Replacing the long-range repulsion in a C₁₂H₁₂ hydrocarbon with one square by a short-range lower bound

The molecule is C₁₂H₁₂, with the SMILES C=CC(=C)C1=CC(C(=C)C=C)=C1. Its 12 carbons, numbered in that order, have one π orbital each, and the 12 bonds are 1–2–3–4, 5–6–7–8–9, 10–11, 3–5, 5–12, 7–12 and 8–10. The Hamiltonian is H = −t Σ hᵢⱼ + U Σ nᵢ↑nᵢ↓ + Σ Vᵢⱼ(nᵢ − 1)(nⱼ − 1), where hᵢⱼ = Σσ (c†ᵢσ cⱼσ + h.c.) hops along a bond. Here t = 2.4 eV and U = 8 eV. The geometry is idealized as flat, with bonds of 1.4 Å, regular rings, radial bonds from the rings and 120° angles in the chains; 1–2–3–5, 2–3–5–12, 6–7–8–10 and 7–8–10–11 are trans. The last sum has each pair of atoms once. At r Å apart, Vᵢⱼ is the screened form U/(2√(1 + 0.6117r²)) rounded to 0.01 eV, which at the shortest distances gives 2.70 eV at 1.40 Å, 2.17 eV at 1.98 Å and 1.87 eV at 2.42 Å.

E₀ is the lowest energy of this finite Pariser–Parr–Pople model with 12 π electrons. How much of the repulsion can a short-range model keep, while staying below it as an operator?

Bounds are rounded outwards (lower ones down, upper ones up), and the uniform repulsion W is rounded down. Errors come from the printed numbers.

Up to one-body terms the repulsion is ½Σᵢⱼ Vᵢⱼnᵢnⱼ, with Vᵢᵢ = U. Its rows for inequivalent atoms are:
atom 1: 8.00, 2.70, 1.87, 1.66, 1.31, 1.09, 0.89, 0.72, 0.67, 0.63, 0.54, 0.99
atom 2: 2.70, 8.00, 2.70, 1.87, 1.87, 1.53, 1.15, 0.89, 0.81, 0.76, 0.63, 1.28
atom 3: 1.87, 2.70, 8.00, 2.70, 2.70, 1.77, 1.42, 1.03, 0.89, 0.89, 0.72, 1.77
atom 4: 1.66, 1.87, 2.70, 8.00, 1.87, 1.28, 1.15, 0.89, 0.76, 0.81, 0.67, 1.53
atom 5: 1.31, 1.87, 2.70, 1.87, 8.00, 2.70, 2.17, 1.42, 1.15, 1.15, 0.89, 2.70
atom 6: 1.09, 1.53, 1.77, 1.28, 2.70, 8.00, 2.70, 1.77, 1.53, 1.28, 0.99, 2.17

Put xᵢ = nᵢ − 1, so that Σxᵢ = 0; all eigenvalues below are on such neutral vectors. If V − W is positive semidefinite on them, dropping ½x·(V − W)x can only lower the energy. This is Onsager's argument, and it leaves the repulsion W and a one-body potential. The simpler model's ground state, tried in the full H, also gives an upper bound. A uniform on-site W can be as large as V's least eigenvalue, 4.577 eV, whose charge pattern is (0.06, −0.18, 0.36, −0.14, −0.45, 0.34, −0.45, 0.36, −0.14, −0.18, 0.06, 0.34). With W = 4.57 eV, the dropped term's mean in H's numerical ground state is spread over V's eigenvectors as follows.

eigenvalue v | ⟨x²⟩ along it | ½(v − 4.57)⟨x²⟩
4.577 | 0.4957 | 0.002
4.708 | 0.5125 | 0.035
4.934 | 0.4691 | 0.085
5.165 | 0.4347 | 0.129
5.585 | 0.4363 | 0.221
5.598 | 0.2833 | 0.146
5.994 | 0.3167 | 0.225
6.523 | 0.1447 | 0.141
7.010 | 0.1279 | 0.156
8.870 | 0.0727 | 0.156
12.096 | 0.0322 | 0.121

A small semidefinite program then chooses, for each of three ranges, a W that is positive semidefinite on neutral vectors and makes that mean nearly least, and V − W ⪰ 0 is checked exactly after rounding. The table has one entry of each symmetry class where some W isn't 0.

atom or pair | V | W on-site | W up to one bond | W up to two bonds
1 | 8.00 | 4.98 | 6.24 | 6.49
2 | 8.00 | 5.04 | 5.86 | 5.82
3 | 8.00 | 3.74 | 5.36 | 5.28
4 | 8.00 | 5.95 | 5.90 | 5.89
5 | 8.00 | 4.99 | 5.11 | 6.26
6 | 8.00 | 4.09 | 5.38 | 5.94
1–2 | 2.70 | 0 | 0.89 | 0.93
2–3 | 2.70 | 0 | 0.44 | 0.41
3–4 | 2.70 | 0 | 0.44 | 0.36
3–5 | 2.70 | 0 | 0.36 | 0.68
5–6 | 2.70 | 0 | 0.24 | 1.04
5–12 | 2.70 | 0 | 0.29 | 0.99
1–3 | 1.87 | 0 | 0 | −0.08
2–4 | 1.87 | 0 | 0 | −0.04
2–5 | 1.87 | 0 | 0 | 0.22
3–6 | 1.77 | 0 | 0 | 0.06
3–12 | 1.77 | 0 | 0 | −0.03
4–5 | 1.87 | 0 | 0 | 0.18
5–7 | 2.17 | 0 | 0 | 0.68
6–12 | 2.17 | 0 | 0 | 0.57

Each interacting model's energy is certified by Barta's inequality in Lieb's cone of spin-reflection-positive states, in about 13 s. The best determinant found, which breaks spin symmetry with |n↑ − n↓| up to 0.71, gives −19.415 eV, which is 2.091 eV above the last row's upper bound. Errors are measured from that bound, as shares of this correlation energy.

W | largest eigenvalue of V − W | dropped term's mean in H's state | Σ⟨nᵢ↑nᵢ↓⟩ in the simpler model | E₀ ≥ | E₀ ≤ | lower bound's error
none (Hartree) | 12.10 | 9.019 | degenerate | −33.594 | – | 578%
uniform on-site | 7.53 | 1.417 | 1.84 | −23.038 | −21.380 | 73%
on-site | 7.32 | 1.111 | 1.79 | −22.708 | −21.403 | 57%
up to one bond | 5.40 | 0.438 | 1.72 | −21.967 | −21.482 | 22%
up to two bonds | 5.28 | 0.277 | 1.70 | −21.794 | −21.495 | 14%
all of V | 0.00 | 0.000 | 1.66 | −21.507 | −21.506 | –

Cutting V off in the fluctuations x, while keeping the one-body potential, isn't safe. Taking U alone or U and the bonds' Vᵢⱼ as W leaves least eigenvalues of −3.42 and −3.85 eV in V − W, and gives energies of about −17.749 and −21.293 eV, both above E₀.